A moment bootstrap for the Hubbard model on the tetragonal lattice at n = 1

Spin-½ electrons move on an infinite three-dimensional lattice. The bond vectors, in the lattice basis, are of two types:
  α (in the layers): (1,0,0), (0,1,0), with t = 1
  β (between layers): (0,0,1), with t = 0.7
Each site has six bonds.

  H = −Σ_bonds t T_ij + Σ_sites (U/2) q_i²,

with T_ij = Σ_σ (c†_iσ c_jσ + h.c.) and q_i = n_i − 1. Here U = 4. There is n = 1 electron per site, and e is the ground-state energy per site. Which families of operators raise the lower bound on e most?

Bounds on e are rounded outwards (lower ones down, upper ones up). Gaps and percentages come from the rounded bounds.

For any operators O_a, the matrix ⟨O_a† O_b⟩ is positive semidefinite. The expectation values (moments) of a ground state averaged over the symmetries of H, particle–hole included, obey this. So the least energy of all symmetric moments that do, and that have the given density, is a lower bound, which a sum of squares certifies. Sites are named by position, so 100 is the site at (1,0,0). The equation of motion
  [c↑(111), H] = −[c↑(011) + c↑(101) + c↑(121) + c↑(211)] − 0.7 [c↑(110) + c↑(112)] + 4(n↓(111) − ½) c↑(111)
suggests which O to try.

Positive density matrices on single bonds, kept throughout, give e ≥ −4.4919. At that optimum the amplitudes g = ⟨c†_i↑ c_j↑⟩ around a site have Σg² = 6 × 0.4916² ≈ 1.450, above Pauli's limit ⟨n↑⟩(1 − ⟨n↑⟩) = 0.500 × 0.500 ≈ 0.250. Operators are taken from windows: those of radius 0 to 2, counted in bonds, around the sites 000 010 hold 2, 12 and 38 sites. Taking as O every c_i and c†_i in the largest window gives −1.9493. That optimum has Σg² = 4 × 0.1954² + 2 × 0.1663² ≈ 0.208. The site is empty, spin up, spin down or doubly occupied with probabilities 0.020, 0.480, 0.480 and 0.020, for which Cauchy–Schwarz allows 0.480(√0.020 + √0.020)² ≈ 0.038, so no state has these moments. Adding b_iσ = (2n_i,−σ − 1)c_iσ gives −1.2870. With windows of radius 0, 1 and 2 this bound is −4.4919, −1.4455 and −1.2870.

Upper bounds come from trial states. Uncorrelated sites, filled at random so as to minimize just the on-site terms, have energy 0. A Hartree–Fock state in a doubled cell (local spins up to 0.32, hardly any net spin) gives e ≤ −0.9464. Separate rods holding 2/3 of the bonds, in matrix-product states of bond dimension 50, give e ≤ −0.7284. A gap is the distance from a lower bound to −0.9464, relative to the energy 0.9464 gained over the uncorrelated sites.

Each round now tries every remaining family and keeps the best. One-site operators fill the window of radius 2, and the others that of radius 1, which has 15 bonds. Here a pair i, j is a bond; l is two bonds from i; S is the spin. Adjoints and all spin components are included. The 4-site ρ is the density matrix of the sites 000 001 010 011. A ground state also has ⟨[H, O]⟩ = 0, which is tried for number-conserving O of low degree whose equation needs no new moments. Trials above a size limit were skipped. Each entry is the rise of the rounded lower bound, in percent of the distance 0.3406 from −1.2870 to the upper bound, and 0 stands for anything under 0.05.
family | new moments at first | round 1 | round 2 | round 3 | round 4 | round 5 | round 6
{n_i, n_i², S_i, c†_i c_j} | 189 | 0 | 0 | 0 | 0 | 0.1 | 0.1
{c_i c_i, c_i c_j} | 68 | 0 | 0 | 0 | 0 | 0 | 0
q_i c_j | 92 | 3.3 | 0.1 | 0.1 | 0.2 | kept | kept
S_i c_j | 116 | 10.5 | kept | kept | kept | kept | kept
c†_i c_j c_j | 91 | 0.5 | 0.1 | 0.1 | 0.1 | 0.4 | not tried
S_i S_j | 49 | 0 | 0 | 0 | 0 | 0 | 0
S_i b_j | 116 | 4.8 | 0.9 | kept | kept | kept | kept
q_i b_j | 92 | 3.1 | 0.1 | 0 | 0.2 | 0.6 | kept
c†_i c_l | 210 | 0 | 0 | 0 | 0 | 0 | 0
q_i c_l | 263 | 0.1 | 0.1 | 0.2 | kept | kept | kept
S_i S_l | 150 | 0 | 0 | 0 | 0 | 0 | 0
4-site ρ | 160 | 0 | 0.1 | 0.1 | 0.1 | 0.1 | 0.1
⟨[H, O]⟩ = 0 | 0 | no equations | no equations | no equations | no equations | no equations | no equations
Most of what S_i b_j offered in round 1 is also supplied by S_i c_j. Most of what q_i c_j offered in round 1 is also supplied by S_i c_j.

In the ladder each row adds to those above it. The last columns are some uncertified means at one optimum. Sums and limits use their unrounded values.
added | moments | largest matrix | seconds for this solve alone | lower bound | gap | q_i² | T_ij on α | T_ij on β | S_i·S_j on α | S_i·S_j on β | Σg² | its Cauchy–Schwarz limit
bonds only | 13 | 4 | <0.1 | −4.4919 | 375% | 0.409 | 1.967 | 1.967 | −0.443 | −0.443 | 1.450 | 0.242
c_i | 30 | 38 | <0.1 | −1.9493 | 106% | 0.040 | 0.782 | 0.665 | −0.720 | −0.660 | 0.208 | 0.038
b_i | 60 | 76 | <0.1 | −1.2870 | 36% | 0.262 | 0.717 | 0.539 | −0.315 | −0.268 | 0.165 | 0.193
S_i c_j | 176 | 106 | 0.1 | −1.2514 | 32% | 0.296 | 0.728 | 0.553 | −0.128 | −0.097 | 0.171 | 0.208
S_i b_j | 348 | 136 | 0.6 | −1.2485 | 32% | 0.298 | 0.728 | 0.555 | −0.124 | −0.089 | 0.171 | 0.209
q_i c_l | 743 | 196 | 2 | −1.2478 | 32% | 0.298 | 0.728 | 0.556 | −0.123 | −0.088 | 0.171 | 0.209
q_i c_j | 931 | 226 | 4 | −1.2470 | 32% | 0.299 | 0.727 | 0.557 | −0.122 | −0.086 | 0.171 | 0.210
q_i b_j | 1168 | 256 | 4 | −1.2451 | 32% | 0.301 | 0.728 | 0.560 | −0.122 | −0.088 | 0.172 | 0.210
4-site ρ | 1285 | 256 | 5 | −1.2447 | 32% | 0.302 | 0.728 | 0.560 | −0.121 | −0.076 | 0.172 | 0.211
all the others at once | 2380 | 286 | 18 | −1.2360 | 31% | 0.323 | 0.739 | 0.577 | −0.107 | −0.072 | 0.178 | 0.219
A spin with six neighbours has Σ_j S_i·S_j ≥ −2. In the row 'b_i', a site holds a spin with probability 0.738, which allows −1.476, yet the sum is −1.796. The later rows respect this to 0.01.

From the bound −1.2447 after round 6, leaving out c_i costs 0.2008; b_i costs 0.1476; S_i c_j costs 0.0153; S_i b_j costs 0.0027; q_i c_j costs 0.0019; q_i b_j costs 0.0018; q_i c_l costs 0.0017; 4-site ρ costs 0.0004.

The gap 0.2896 of the best bound splits among the terms of H by the difference of their uncertified means:
term | coefficient per site | mean in the bound | in the best trial state | part of the gap
q_i² | 2 | 0.3227 | 0.2971 | −0.051
T_ij on α bonds | −2 | 0.7388 | 0.6220 | 0.234
T_ij on β bonds | −0.7 | 0.5768 | 0.4236 | 0.107

Result: −1.2360 ≤ e ≤ −0.9464, a gap of 31%.